Ground-state bootstrap of a triangle of quartic oscillators

On the whole of ℝ³, with ħ = 1, H = ½(p_x² + p_y² + p_z²) + V and
  V = (x² + y² + z²) + 0.5(x⁴ + y⁴ + z⁴) + [(x − y)² + (x − z)² + (y − z)²].
Bound the ground energy E₀ on both sides.

Bounds, including derived ones, are rounded outwards (lower ones down, upper ones up). Widths and growth factors come from the printed numbers, and keep two significant digits.

Expanded, V = 0.5x⁴ + 0.5y⁴ + 0.5z⁴ + 3x² − 2xy − 2xz + 3y² − 2yz + 3z². The ground state is invariant under (x, y, z) → (−x, −y, −z), (y, z) → (z, y) and (x, y) → (y, x). The partial derivatives of V are
  V_x = 2x³ + 6x − 2y − 2z
  V_y = 2y³ − 2x + 6y − 2z
  V_z = 2z³ − 2x − 2y + 6z
Stationarity, ⟨[H, O]⟩ = 0, gives
  O = xp_x: ⟨p_x²⟩ = 2⟨x⁴⟩ + 6⟨x²⟩ − 2⟨xy⟩ − 2⟨xz⟩
So E₀ = ⟨ε⟩, with ε = 1.5x⁴ + 1.5y⁴ + 1.5z⁴ + 6x² − 4xy − 4xz + 6y² − 4yz + 6z².

Every state has ⟨O†O⟩ ≥ 0, and the ground state also has ⟨O†[H, O]⟩ ≥ 0, as O cannot lower its energy. For O = ∂_x + W, with a polynomial W, these are ⟨P⟩ ≥ 0 and ⟨N⟩ ≥ 0, where
  P = xV_x + W² − W_x, N = ½V_xx − 2WV_x + 0.5|∇W|², and likewise in the other variables.

From below:
  O = ∂_x + 2.5x − 0.45y − 0.45z: P₁ = 2x⁴ + 12.25x² − 4.25xy − 4.25xz + 0.2025y² + 0.405yz + 0.2025z² − 2.5
  O = ∂_y − 0.45x + 2.5y − 0.45z: P₂ = 2y⁴ + 0.2025x² − 4.25xy + 0.405xz + 12.25y² − 4.25yz + 0.2025z² − 2.5
  O = ∂_z − 0.45x − 0.45y + 2.5z: P₃ = 2z⁴ + 0.2025x² + 0.405xy − 4.25xz + 0.2025y² − 4.25yz + 12.25z² − 2.5
  ε − 0.5P₁ − 0.5P₂ − 0.5P₃ = 0.5x⁴ + 0.5y⁴ + 0.5z⁴ − 0.3275x² + 0.0475xy + 0.0475xz − 0.3275y² + 0.0475yz − 0.3275z² + 3.75
This equals 3.567 + vᵀGv, where the positive pivots of G's Gaussian elimination show that it is a sum of squares:
  v = (z², yz, y², xz, xy, x², 1), G = [0.5, 0, −0.02, 0, −0.033, −0.02, −0.16375; 0, 0.04, 0, 0.033, 0.033, −0.033, 0.02375; −0.02, 0, 0.5, −0.033, 0, −0.02, −0.16375; 0, 0.033, −0.033, 0.04, 0.033, 0, 0.02375; −0.033, 0.033, 0, 0.033, 0.04, 0, 0.02375; −0.02, −0.033, −0.02, 0, 0, 0.5, −0.16375; −0.16375, 0.02375, −0.16375, 0.02375, 0.02375, −0.16375, 0.183], pivots ≈ 0.50, 0.040, 0.50, 0.011, 0.0075, 0.39, 0.0040
Hence E₀ ≥ 3.567.

From above:
  O = ∂_x + 2.8x + 0.1y + 0.1z: N₄ = −11.2x⁴ − 0.4x³y − 0.4x³z − 30.6x² + 10xy + 10xz + 0.4y² + 0.8yz + 0.4z² + 6.93
  O = ∂_y + 0.1x + 2.8y + 0.1z: N₅ = −0.4xy³ − 11.2y⁴ − 0.4y³z + 0.4x² + 10xy + 0.8xz − 30.6y² + 10yz + 0.4z² + 6.93
  O = ∂_z + 0.1x + 0.1y + 2.8z: N₆ = −0.4xz³ − 0.4yz³ − 11.2z⁴ + 0.4x² + 0.8xy + 10xz + 0.4y² + 10yz − 30.6z² + 6.93
  −ε − 0.19N₄ − 0.19N₅ − 0.19N₆ = 0.628x⁴ + 0.076x³y + 0.076x³z + 0.076xy³ + 0.076xz³ + 0.628y⁴ + 0.076y³z + 0.076yz³ + 0.628z⁴ − 0.338x² + 0.048xy + 0.048xz − 0.338y² + 0.048yz − 0.338z² − 3.9501
This equals −4.13 + vᵀGv:
  v = (z², yz, y², xz, xy, x², 1), G = [0.628, 0.038, −0.05, 0.038, −0.066, −0.05, −0.169; 0.038, 0.1, 0.038, 0.066, 0.066, −0.066, 0.024; −0.05, 0.038, 0.628, −0.066, 0.038, −0.05, −0.169; 0.038, 0.066, −0.066, 0.1, 0.066, 0.038, 0.024; −0.066, 0.066, 0.038, 0.066, 0.1, 0.038, 0.024; −0.05, −0.066, −0.05, 0.038, 0.038, 0.628, −0.169; −0.169, 0.024, −0.169, 0.024, 0.024, −0.169, 0.1799], pivots ≈ 0.63, 0.098, 0.61, 0.043, 0.029, 0.40, 0.0080
Hence E₀ ≤ 4.13.

Give weight 1 to x, y and z and weight 2 to each momentum. Both conditions, for all O up to a total weight, and stationarity, for products of two such O, form a semidefinite program in the moments. Its least and greatest ⟨H⟩ bound E₀, and its duals are checked exactly. The width between the bounds is relative to the zero-point energy, E₀ − min V ≈ 3.74.

constraints | free moments | lower | upper | width | seconds
⟨V⟩ with position moments only | 6 | 0 | none | — | 0.03
weight 2, without ⟨O†[H, O]⟩ ≥ 0 | 6 | 3.61 | none | — | 0.04
weight 2 (13 operators) | 6 | 3.61 | 3.92 | 0.083 | 0.07
weight 3 (32 operators) | 15 | 3.74466 | 3.7488 | 0.0011 | 0.2
weight 4 (71 operators) | 29 | 3.74481599 | 3.7448235 | 2.0×10⁻⁶ | 0.7
weight 5 (140 operators) | 54 | 3.74481624 | 3.74481625 | 2.7×10⁻⁹ | 4

Trial states give E₀ ≤ 3.844 (Hartree product) and E₀ ≤ 3.74481625 (24 oscillator states a variable). The bootstrap's upper bound passes the first at weight 3.

With constraints left out at weight 3, each bound's distance from the opposite end of the best interval, [3.74481624, 3.74481625], grows by the factor in brackets:

restriction | lower | upper
momenta appear in no product | 3.7437 (×7.1) | 3.85 (×26)
no O above weight 2 mixes three variables | 3.74466 (×1.0) | 3.7488 (×1.0)
⟨O†O⟩ only without momenta | 2.35 (×8900) | 3.86 (×29)
⟨O†[H, O]⟩ ≥ 0 only to weight 2, stationarity kept | 3.61 (×860) | 3.92 (×44)
⟨O†O⟩ only to weight 2 | 3.61 (×860) | 3.92 (×44)

The same constraints bound other means. The further columns are uncertified.

mean of | certified at weight 3 | a loose optimum at weight 2, without ⟨O†[H, O]⟩ ≥ 0 | Hartree product state
x² | [0.20273, 0.20364] | 0.2214 | 0.19
xy | [0.03799, 0.03867] | 0.049 | 0 within 10⁻⁴
x⁴ | [0.1205, 0.1233] | 0.04900 | 0.10
p_x² | [1.3084, 1.3110] | 1.23 | 1.33

The loose optimum has ⟨x⁴⟩/⟨x²⟩² = 1.00, as if |x| took a single value, while the true ratio is in [2.905, 3.001]. O = x + 0.97y + 0.97z − 0.03x³ − 0.01x²y − 0.01x²z − 0.03xy² − 0.03xz² has zero mean, ⟨O[H, O]⟩ ≤ 1.4019 and ⟨O²⟩ ≥ 0.7812, so E₁ − E₀ ≤ 1.795 (diagonalization gives 1.781). The harmonic approximation min V + ½Σω, with min V ≈ 0 and ω ≈ 1.41, 2.83, 2.83, gives 3.535, which is provably too low.